Dicke model of 50 qubits

N = 50 qubits with Pauli matrices X, Y, Z couple to an untruncated mode through q = a + a† and y = ΣXᵢ/√N. In units of a's quantum,
H = a†a + 0.5ΣZᵢ + 0.3qy.
Enclose the ground energy E over all spin sectors, and ⟨q²⟩.

Bounds and percentage ranges are rounded outwards (lower ends down, upper ends up), and product states' energies are rounded up. Gaps and percentage errors come from the printed numbers.

With |A|² = A†A, a†a = |a − a†|²/4 + q²/4 − 1/2, so the commuting coordinates x = (q, y) have the potential xᵀKx/4, with K = [1, 0.6; 0.6, 0]. The qubits' splitting is Δ = 1. If their total spin were an oscillator (Holstein–Primakoff), the squared frequencies would be the eigenvalues of diag(1, 1)(K + diag(0, 1)), so z² − 2z + 0.64 = 0 and z ≈ 0.400, 1.60. The unrounded roots estimate E as (Σ√z − 2)/2 − 25 ≈ −25.051317. A product state with ⟨X⟩ = 0, and each mode in its best Gaussian state, gives E ≤ −25.000000. Ritz's method on 3321 permutation-symmetric states about it gives E ≤ −25.051168, a gain of C ≈ 0.0512.

From below, subtract |A|²/4 for one operator A on each mode and each qubit, as if the ground state were a Gaussian in x.
For a: A = (a − a†) + 0.948q + 0.316y. Its commutator leaves (0.948 − 1)/2 = −0.026.
For a qubit: A = −icY + 1.002(X − y/√50) + (0.315q + 0.95y)/√50. Its own X has the weight 1.002 + (0.95 − 1.002)/50 = 1.00096, so c = 1/1.00096 ≈ 0.99904092 makes the commutator supply 0.5Z. In the sum over the group, Σ(X − y/√N)² = N − y² and its cross terms cancel, so the group costs 50(c² + 1.002²)/4 ≤ 25.026085.
Let W's rows be the linear forms in x that end each A. What is left of K is
K + diag(0, 1.002²) − WᵀW = [0.002071, 0.001182; 0.001182, 0.001648].
That is positive semidefinite, with the nonzero pivots 0.0021, 9.7e-4, so E ≥ −0.026 − 25.026085 = −25.052085.

With more digits, and with parts of W left out:
restriction | lower bound | gap/C | time
no x in the mode's A (adiabatic) | −25.501 | 8.8 | 10 ms
W diagonal | −25.367 | 6.2 | 10 ms
no q in the qubits' A | −25.100 | 0.95 | 10 ms
no y in the mode's A | −25.100 | 0.95 | 10 ms
no restriction | −25.051213 | 8.8e-4 | 10 ms
The oscillator estimate is too low by 0.20% to 0.30% of C.

Re-optimized squares give H + 0.01q² ≥ −25.039535 and H − 0.01q² ≥ −25.063245. Subtracting E ≤ −25.051168 and dividing shows 1.1633 ≤ ⟨q²⟩ ≤ 1.2077 in the ground state, where a's vacuum has 1.

With one thing changed, and C taken afresh in each row:
change | product state's ⟨X⟩ | its energy | oscillator estimate | E | gap/C
mode–qubit couplings × 0.25 | 0 | −25.0000000 | −25.0028325 | [−25.0028329, −25.0028321] | 2.8e-4
× 0.5 | 0 | −25.0000000 | −25.0115823 | [−25.0115786, −25.0115765] | 1.8e-4
× 0.75 | 0 | −25.0000000 | −25.0271103 | [−25.0270853, −25.0270753] | 3.7e-4
× 1.5 | 0 | −25.0000 | −25.1527 | [−25.1507, −25.1494] | 0.0087
× 2 | 0.72 | −26.680 | unstable | [−26.919, −26.768] | 1.7
each N × 4 | 0 | −100.000000 | −100.051317 | [−100.051293, −100.051279] | 2.7e-4
each N × 20 | 0 | −500.0000000 | −500.0513167 | [−500.0513148, −500.0513092] | 1.1e-4